Second-order bounds on the kinetic energy of [CH₂CHCHCHCHNH₂]⁺

C₅H₈N⁺ is the planar all-trans zigzag CH₂–CH–CH–CH–CH–NH₂, numbered 1 to 6 in that order. Its chain bonds lie in the yz plane at ±30° to +y, with the even atoms towards +z, and all its angles are 120°. It has C1–C2 = 1.36, C2–C3 = 1.44, C3–C4 = 1.38, C4–C5 = 1.41, C5–N6 = 1.32, C–H = 1.09 and N–H = 1.01 Å. Ĥ is the Coulomb Hamiltonian of 6 π electrons (38 more are frozen) in 6 orbitals: π₁² π₂² π₃² of Hartree–Fock (RHF) in cc-pVDZ, and the 3 virtual π combinations closest to the STO-3G space. Its rounded integrals define a finite-basis problem, not the continuum one. Energies are in Eh, with totals counted from E(RHF) = −248.218 Eh. The Fock levels are π₁ −0.723 (56% on N6), π₂ −0.611, π₃ −0.496 (31% on C4), π₄ −0.067 (34% on C3), π₅ 0.103 and π₆ 0.218 (30% on C3). Percentages are uncertified weights of orbitals on atoms and, below, of vectors in excitations i → a of the RHF determinant (only the largest are listed).

ψ is the lowest of 175 ¹A′ states (in Cs), and A is the kinetic energy, ½Σp² over the 6 active electrons (in Eh). Operators are projected on these states. Enclose ⟨A⟩ in ψ with a width quadratic in the error of the trial states φ: configuration interaction truncated by excitation rank. A sharp floor under the second level may be used. Bounds are rounded outwards. Widths are taken from the printed bounds; other table entries, intermediate steps and diagnostics use unrounded values.

As exceptions, shares of the width and ratios quoted in the text come from the printed numbers. The bound s on the sine of φ's angle to ψ is rounded up.

The one-electron matrix of A has the rounded eigenvalues 0.921, 1.01, 1.367, 1.892, 2.181, 2.377. Filling the unrounded ones from either end with 3 pairs gives A₋ = 6.59 ≤ A ≤ A₊ = 12.9. The second ¹A′ level (82% π₃ → π₄), rounded down, is β = 0.179. A verified Cholesky factorization of Ĥ − β plus a rank-one term proves that only ψ lies below it (this step needs the whole matrix, and is not timed below). Let E and a be the means in φ, r = (Ĥ − E)φ, σ = ‖r‖ and f = (A − a)φ. By Temple and Eckart, the sine of φ's angle to ψ is at most s = σ/√(σ² + (β − E)²).

For x ⊥ φ, subtracting [Ĥ, |x⟩⟨φ| − |φ⟩⟨x|] from A leaves ⟨A⟩ unchanged since ψ is an eigenstate (the hypervirial theorem). In φ, the mean becomes a′ = a − 2⟨r, x⟩ and the spread ρ = ‖f − Kx‖, where K is Ĥ − E projected off φ. Splitting ψ along and across φ then puts ⟨A⟩ between a′ ∓ 2sρ + s²(A∓ − a′ ∓ 2σ‖x‖), and solving Kx ≈ f removes the term linear in s.

CISDTQ has E = −0.0549 and σ = 0.009059, so s = 0.009059/√(0.009059² + 0.2339²) ≈ 0.0388. It has a = 6.9764, ‖f‖ = 0.6311 and ⟨r, f⟩ = 2.58×10⁻⁵. On f, K has mean 0.77852 and root mean square 0.82266, so the best multiple is x = (0.77852/0.82266²) f = 1.15 f, with ρ = 0.6311×√(1 − (0.77852/0.82266)²) ≈ 0.204. With x minimizing ρ among m vectors f, Kf, …:
m | ms | ρ | ‖x‖ | a′ | 2sρ | lower | upper
0 | – | 0.631 | 0 | 6.9764 | 0.0489 | 6.92 | 7.04
1 | 1 | 0.204 | 0.726 | 6.9764 | 0.0158 | 6.959 | 7.002
2 | 3 | 0.108 | 0.880 | 6.9770 | 0.00832 | 6.968 | 6.995
4 | 5 | 0.0281 | 0.990 | 6.9765 | 0.00217 | 6.973 | 6.988
8 | 8 | 0.00369 | 1.01 | 6.9766 | 0.000286 | 6.975 | 6.986
16 | 11 | 3.42×10⁻⁵ | 1.01 | 6.9766 | 2.65×10⁻⁶ | 6.9759 | 6.9855

At m = 8 the bounds are 6.9766 − 0.000286 − 0.00150×(0.387 + 0.018) and 6.9766 + 0.000286 + 0.00150×(5.923 + 0.018). The two terms in ρ are then 5.2% of the width, against 82% at m = 0. The last x is 28% π₁ → π₄, 11% π₂ → π₄ and 8.0% π₁ → π₅, and its largest contributions to a′ − a are 0.00011 (π₁² π₂² π₃² → π₄² π₅² π₆²), 6.2×10⁻⁵ (π₁² π₂² π₃ → π₄ π₅² π₆²) and −1.7×10⁻⁵ (π₁ π₂² π₃² → π₄ π₅² π₆²).

Diagonalization gives 6.9766, from which these errors are counted. Each row uses the first m within 15% of its best width (before clipping to A's range), and the last column divides its width by 0.0853, the distance from RHF's 6.8913 to the uncertified true 6.9766 (A₋ or A₊ marks a bound no better than that):
φ | dimension | σ | s | error of a | of the last a′ | width at m = 0 | m used | lower | upper | relative width
RHF | 1 | 0.208 | 0.759 | −0.085 | −0.17 | 4.5 | 1 | A₋ | 10.9 | 51
CISD | 55 | 0.0626 | 0.262 | −0.0098 | −0.0080 | 1.1 | 4 | 6.91 | 7.41 | 5.9
CISDT | 120 | 0.0583 | 0.245 | −0.011 | −0.0053 | 0.98 | 4 | 6.92 | 7.35 | 5.0
CISDTQ | 165 | 0.00906 | 0.0388 | −0.00023 | −8.9×10⁻⁵ | 0.12 | 8 | 6.975 | 6.986 | 0.13
CISDTQ5 | 174 | 0.00694 | 0.0297 | −0.00017 | −4.0×10⁻⁵ | 0.082 | 8 | 6.9760 | 6.9821 | 0.072

From CISD to CISDTQ5, s falls 8.8-fold, the plain width 13-fold and the corrected one 82-fold. The RHF value, 6.89129, is first excluded by CISD, and CISDTQ5 proves that correlation in this space raises ⟨A⟩ by 0.0847 to 0.0909 Eh. Of the uncertified shift, 0.085, changes of occupation (chiefly π₂ −0.049, π₃ −0.076, π₄ +0.070, π₅ +0.049 and π₆ +0.034) supply 0.144. The other −0.059 is off-diagonal, A_pq times the density matrix, with its largest terms from π₃–π₄ (2×0.105×(−0.0934) ≈ −0.020), π₁–π₄ (2×0.212×(−0.0353) ≈ −0.015) and π₂–π₄ (2×0.121×(−0.0352) ≈ −0.0085).

Changing C2–C3 from 1.44 Å, with new orbitals, CISDTQ5 gives:
C2–C3 | RHF | range | s | m | ρ | a′ | lower | upper
1.30 Å | 6.94 | [6.64, 13.01] | 0.028 | 8 | 0.0053 | 7.0172 | 7.0166 | 7.0220
1.60 Å | 6.872 | [6.57, 12.82] | 0.032 | 8 | 0.0035 | 6.9650 | 6.9643 | 6.9711
1.70 Å | 6.872 | [6.57, 12.78] | 0.032 | 8 | 0.0033 | 6.9682 | 6.9675 | 6.9744

So ⟨A⟩ falls at each step up to 1.60 Å.